Frustrated array of π junctions at offset charge 1/2 on the triangular tube: moment bootstrap

On the infinite triangular tube (three legs, joined by a triangle of rungs at every step), each site has a phase θ and an integer charge n = −i∂/∂θ. A site has 2 leg bonds and 2 rung bonds. With ν = n − 1/2 and θ_ij = θ_i − θ_j,
H = ½ Σ ν_i² + ½ Σ_leg cos θ_ij + (3/2) Σ_rung cos θ_ij.
Bound the ground-state energy per site, e.

Bounds and proved ranges are rounded outwards (lower ends down, upper ends up). Gaps come from the rounded bounds.

A first lower bound is an uncertainty relation. Let C + iS = −½ Σ_leg exp i(θ − θ_j) − (3/2) Σ_rung exp i(θ − θ_j) around a site, so that C² + S² ≤ 16. For A = ν − i(1/3)S, A†A ≥ 0 reads ν² ≥ (1/3)C − (1/9)S². A site's energy is at least ½ν² − ½C ≥ (1/18)C² − (1/3)C − 8/9, so e ≥ −25/18. Using instead ν² ≥ 1/4 and C ≤ 4 gives −15/8.

Trial states give the upper bounds −0.5250 from a mean-field product with ⟨n⟩ = 0.50 and |⟨exp iθ⟩| = 0.82; −0.5542 from a product of clusters of 3 sites; −0.5250, −0.5535, −0.5646 and −0.5690 from matrix-product states of bond dimension 2, 4, 8 and 12.

The bootstrap works with the moments of a large periodic lattice's ground state, which stays a ground state when averaged over the space group, complex conjugation, the global phase and (θ, ν) → (−θ, −ν). Let 1 be a neighbour of site 0 across a leg bond and 2 be a neighbour across a rung bond, with a prime for another such neighbour, and average over the choices. Products are Weyl-ordered. Then
e = ½⟨ν²⟩ + ½⟨cos(θ₀ − θ₁)⟩ + (3/2)⟨cos(θ₀ − θ₂)⟩.
Minimizing this under constraints that the ground state obeys gives a lower bound. For any operators O, the matrix ⟨O†O′⟩ is positive (positivity), and ⟨[H, O]⟩ = 0 (stationarity). As no O can lower the energy, the matrix G(O, O′) = ½⟨O†[H, O′] + O′†[H, O]⟩ is positive too (stability). For example,
⟨[H, ν₀ exp i(θ₀ − θ₁)]⟩ = 1/4 + ¼⟨cos(θ₁ − θ₁′)⟩ + (3/2)⟨cos(θ₁ − θ₂)⟩ − ⟨ν₀ν₁ cos(θ₀ − θ₁)⟩ + ⟨ν₀² cos(θ₀ − θ₁)⟩ − ¼⟨cos(2θ₀ − 2θ₁)⟩ − ¼⟨cos(2θ₀ − θ₁ − θ₁′)⟩ − (3/2)⟨cos(2θ₀ − θ₁ − θ₂)⟩ = 0
⟨[H, ν₀ exp i(θ₀ − θ₂)]⟩ = 3/4 + ½⟨cos(θ₁ − θ₂)⟩ + ¾⟨cos(θ₂ − θ₂′)⟩ − ⟨ν₀ν₂ cos(θ₀ − θ₂)⟩ + ⟨ν₀² cos(θ₀ − θ₂)⟩ − ¾⟨cos(2θ₀ − 2θ₂)⟩ − ½⟨cos(2θ₀ − θ₁ − θ₂)⟩ − ¾⟨cos(2θ₀ − θ₂ − θ₂′)⟩ = 0
G(ν, ν) = −½⟨cos(θ₀ − θ₁)⟩ − (3/2)⟨cos(θ₀ − θ₂)⟩
G(exp(iθ), exp(iθ)) = 1/2
G(ν exp(iθ), ν exp(iθ)) = 1/8 + (3/2)⟨ν²⟩ − ½⟨cos(θ₀ − θ₁)⟩ − (3/2)⟨cos(θ₀ − θ₂)⟩
G(exp(iθ), ν exp(iθ)) = 1/4 + ⟨ν²⟩

The first rung is positivity for the operators 1, ν₀, and ν_j and exp ±iθ_0j for the 4 neighbours j of site 0. Later rungs add stationarity and stability, which grow with the moments in use, and these groups of operators (not counting any that the first rung has):
phases (29 operators): exp iθ within five steps
far (58 operators): ν and exp iθ_ij on bonds with an end within two steps
two-step (24 operators): exp iθ_ik for two-step paths ijk that contain site 0
doubles (44 operators): exp 2iθ_ij on bonds at site 0, and exp ±i(θ_ji + θ_jk) for paths ijk that contain site 0
kicks (26 operators): exp iθ_i times 1, ν_i, ν_j or exp iθ_ij on the same bonds
currents (16 operators): ν_i exp ±iθ_ij there
integers: ⟨O†N(N − 1)O′⟩ is positive for phase factors O, as N = n₀ or n₀ + n_j is a whole number
Each dual certificate is checked in interval arithmetic. Its residual is controlled by a priori bounds from ⟨ν²⟩ ≤ 4.3, which holds because e is at most the energy of n = 0.

Each row keeps the earlier constraints. Where there was a choice, the first column shows the gap that each candidate would leave, and the best was taken. Gaps to −0.5690 are relative to the best trial state's gain over the state n = 0, which is 1/8 + 0.5690 = 0.6940.
gap if added | added | moments | largest matrix | e ≥ | gap | seconds (other candidates excluded)
– | first rung | 14 | 14 | −0.7696 | 29% | 0.01
phases 29%, far 26%, two-step 20%, doubles 15%, kicks 16%, currents 16%, integers 29%, stationarity 29%, stability 29% | doubles | 131 | 58 | −0.6740 | 15% | 0.05
phases 15%, far 11%, two-step 11%, kicks 13%, currents 9.8%, integers 15%, stationarity 15%, stability 15% | currents | 164 | 74 | −0.6368 | 9.8% | 0.08
phases 9.8%, far 6.9%, two-step 7.5%, kicks 9.8%, integers 9.8%, stationarity 9.3%, stability 9.3% | far | 328 | 132 | −0.6171 | 6.9% | 0.4
phases 6.9%, two-step 6.3%, kicks 6.9%, integers 6.9%, stationarity 6.5%, stability 6.5% | two-step | 432 | 154 | −0.6128 | 6.3% | 0.9
phases 6.3%, kicks 6.3%, integers 6.3%, stationarity 6.0%, stability 6.1% | stationarity | 432 | 154 | −0.6106 | 6.0% | 1
phases 6.0%, kicks 6.0%, integers 6.0%, stability 5.6% | stability | 690 | 154 | −0.6076 | 5.6% | 2
phases 5.6%, kicks 5.6%, integers 5.6% | phases | 702 | 154 | −0.6076 | 5.6% | 2
kicks 5.6%, integers 5.6% | kicks | 865 | 154 | −0.6076 | 5.6% | 3
– | integers | 954 | 154 | −0.6076 | 5.6% | 2
The last rung has 96 stationarity equations. Its gap is 7.2% without currents, 6.7% without doubles, 6.4% without far, 6.1% without stationarity, 6.0% without stability, 5.9% without two-step and still 5.6% without any one of phases, kicks or integers.

Some optimal moments of the first and last rungs follow. They are uncertified, and quantities at an optimum use their unrounded values. Extremizing a moment on the last rung, with the energy held below the best trial state's, proves a range for it. A dash marks a first-rung moment that isn't in e.
moment | first rung | last rung | proved range
⟨ν²⟩ | 0.38 | 0.55 | 0.46 to 0.70
⟨cos(θ₀ − θ₁)⟩ | −0.70 | −0.67 | −0.72 to −0.53
⟨cos(θ₀ − θ₂)⟩ | −0.407 | −0.366 | −0.377 to −0.331
⟨ν₀ν₁⟩ | – | −0.11 | −0.19 to 0.01
⟨cos(2θ₀ − 2θ₁)⟩ | – | 0.21 | 0.05 to 0.27
At the last optimum, G(exp(iθ), ν exp(iθ))² ≤ G(exp(iθ), exp(iθ)) G(ν exp(iθ), ν exp(iθ)) reads 0.804² ≤ 0.500 × 1.84. In all, −0.6076 ≤ e ≤ −0.5690. Fitted to the last rung's moments, the operator A ≈ ν₀ + 0.49i Σ_leg sin θ_0j + 0.62i Σ_rung sin θ_0j + 0.087i Σ_leg sin 2θ_0j + 0.058i Σ_rung sin 2θ_0j has ⟨A†A⟩ = 0.020 before rounding, against 0.55 for its first term alone, so its square is a nearly tight constraint.

With doubles, currents, far, two-step and stationarity added, at other Josephson couplings:
factor | e ≥ | trial state's e | ⟨ν²⟩
1/4 | −0.063 | 0.004 | 0.05 to 0.37
1/2 | −0.212 | −0.158 | 0.13 to 0.52
2 | −1.547 | −1.492 | 0.77 to 1.08
4 | −3.607 | −3.557 | 1.25 to 1.50